Three different atoms in a one-dimensional trap

Atoms A, B and C of masses 3, 2 and 2 move on a continuous line, each in a harmonic trap with ħ = ω = 1. Pairs repel by gδ(x − x′), with g(AB) = 5, g(AC) = 0.5 and g(BC) = 1. E is the lowest level of odd parity of the internal motion, without the centre of mass's ½.

Bounds are rounded outwards (lower ones down, upper ones up). Gaps come from the printed numbers.

In mass-scaled coordinates this is a plane oscillator, where a pair of reduced mass μ makes a δ line of strength γ = g√μ: 5√(6/5) = 5.4772 for AB, 0.5√(6/5) = 0.54772 for AC and 1√1 = 1.0000 for BC. Each ordering fills a wedge of angle φ, with cos²φ = (6/5) × (6/5)/3² = 4/25 (66.422°) for BAC, cos²φ = (6/5) × 1/2² = 3/10 (56.789°) for ABC and cos²φ = (6/5) × 1/2² = 3/10 (56.789°) for ACB. Free levels are 2, 2, 4, 4, 4, 4, 6, 6, …, and hard cores on all three pairs give 1 + 180°/66.422° in BAC, so 2 ≤ E ≤ 3.710.

In the free states with (1, 0) and (0, 1) quanta along and across AB, √π V = 5.4772 × [[1, 0], [0, 0]] + 0.54772 × [[4/25, 0.3666], [0.3666, 21/25]] + 1.0000 × [[3/10, −0.4583], [−0.4583, 7/10]] ≈ [[5.865, −0.258], [−0.258, 1.160]], with eigenvalues 1.146 and 5.879, so first order estimates 2 + 1.146/√π = 2.647.

Weinstein weakens each line by letting it act on only n Hermite modes. With G their free resolvent, each negative eigenvalue of 1/γ + G(ε) is a level lifted above ε. Take ε = 2.5 and the mode x exp(−x²/2), which leaves 1 for the motion across. On one line G = Γ(−0.25)/2Γ(0.25) = −0.67598. Between lines whose directions differ by θ, √π G = Σⱼ C(2j, j) 4⁻ʲ cos²ʲ⁻¹θ (cos²θ − 2j sin²θ)/(2j + 2 − ε):
AB and AC, θ = 66.422°: √(4/25) × [−1/0.5 − (19/25)/1.5 − (24/125)/3.5 − (122/3125)/5.5 − 0.00735/7.5 + …], so the whole series gives G = −0.57993
AB and BC, θ = 56.789°: √(3/10) × [−1/0.5 − (11/20)/1.5 − (9/32)/3.5 − (351/3200)/5.5 − 0.0391/7.5 + …], so G = −0.76455
AC and BC, θ = 180° − 56.789°: −√(3/10) × [−1/0.5 − (11/20)/1.5 − (9/32)/3.5 − (351/3200)/5.5 − 0.0391/7.5 + …], so G = 0.76455.
On AB, AC and BC, 1/γ + G = [[0.18257 − 0.67598, −0.57993, −0.76455], [−0.57993, 1.82574 − 0.67598, 0.76455], [−0.76455, 0.76455, 1.00000 − 0.67598]], with eigenvalues −0.959, −0.00082 and 1.94. Of two free levels under 2.5, none can stay, so E ≥ 2.5. At 2.55, [[−0.383, −0.543, −0.713], [−0.543, 1.260, 0.713], [−0.713, 0.713, 0.435]] lifts one of two, too few.

Rayleigh–Ritz with polynomials in each wedge's polar coordinates gives upper bounds. Gaps are relative to the shift from 2, about 0.503.
n | trial functions | lower | upper | gap | time
1 | 6 | 2.500 | 2.553 | 11% | 0.11 s
2 | 18 | 2.50264 | 2.50358 | 0.19% | 0.14 s
4 | 60 | 2.502960 | 2.503024 | 0.013% | 0.17 s
8 | 126 | 2.503009 | 2.503020 | 0.0022% | 0.24 s
16 | 270 | 2.5030174 | 2.5030194 | 0.00040% | 0.47 s
32 | 432 | 2.50301901 | 2.50301938 | 7.4×10⁻⁵% | 1.1 s
So 2.50301901 ≤ E ≤ 2.50301938. Eight modes give 2.129 without AB (whose trial ⟨V⟩ is 0.007), 2.217 without AC (whose trial ⟨V⟩ is 0.229) and 2.192 without BC (whose trial ⟨V⟩ is 0.154).

The same methods enclose the other low levels of this symmetry.
level | free | bounds (lower at n = 8) | all cores hard
second | 2 | [3.129280, 3.129326] | 1 + 180°/56.789° ≈ 4.170 in ABC
third | 4 | [4.022373, 4.022375] | 1 + 180°/56.789° ≈ 4.170 in ACB
fourth | 4 | [4.444874, 4.444904] | 3 + 180°/66.422° ≈ 5.710 in BAC
fifth | 4 | [5.05328, 5.05345] | 3 + 180°/56.789° ≈ 6.170 in ABC
sixth | 4 | [5.116540, 5.116551] | 3 + 180°/56.789° ≈ 6.170 in ACB

Scaling all couplings:
g(AB), g(AC), g(BC) | lower at n = 16 | upper
0.5, 0.05, 0.1 | 2.0628914 | 2.0628915
2.5, 0.25, 0.5 | 2.2832605 | 2.2832610
10, 1, 2 | 2.8169946 | 2.8170004
50, 5, 10 | 3.500513 | 3.500526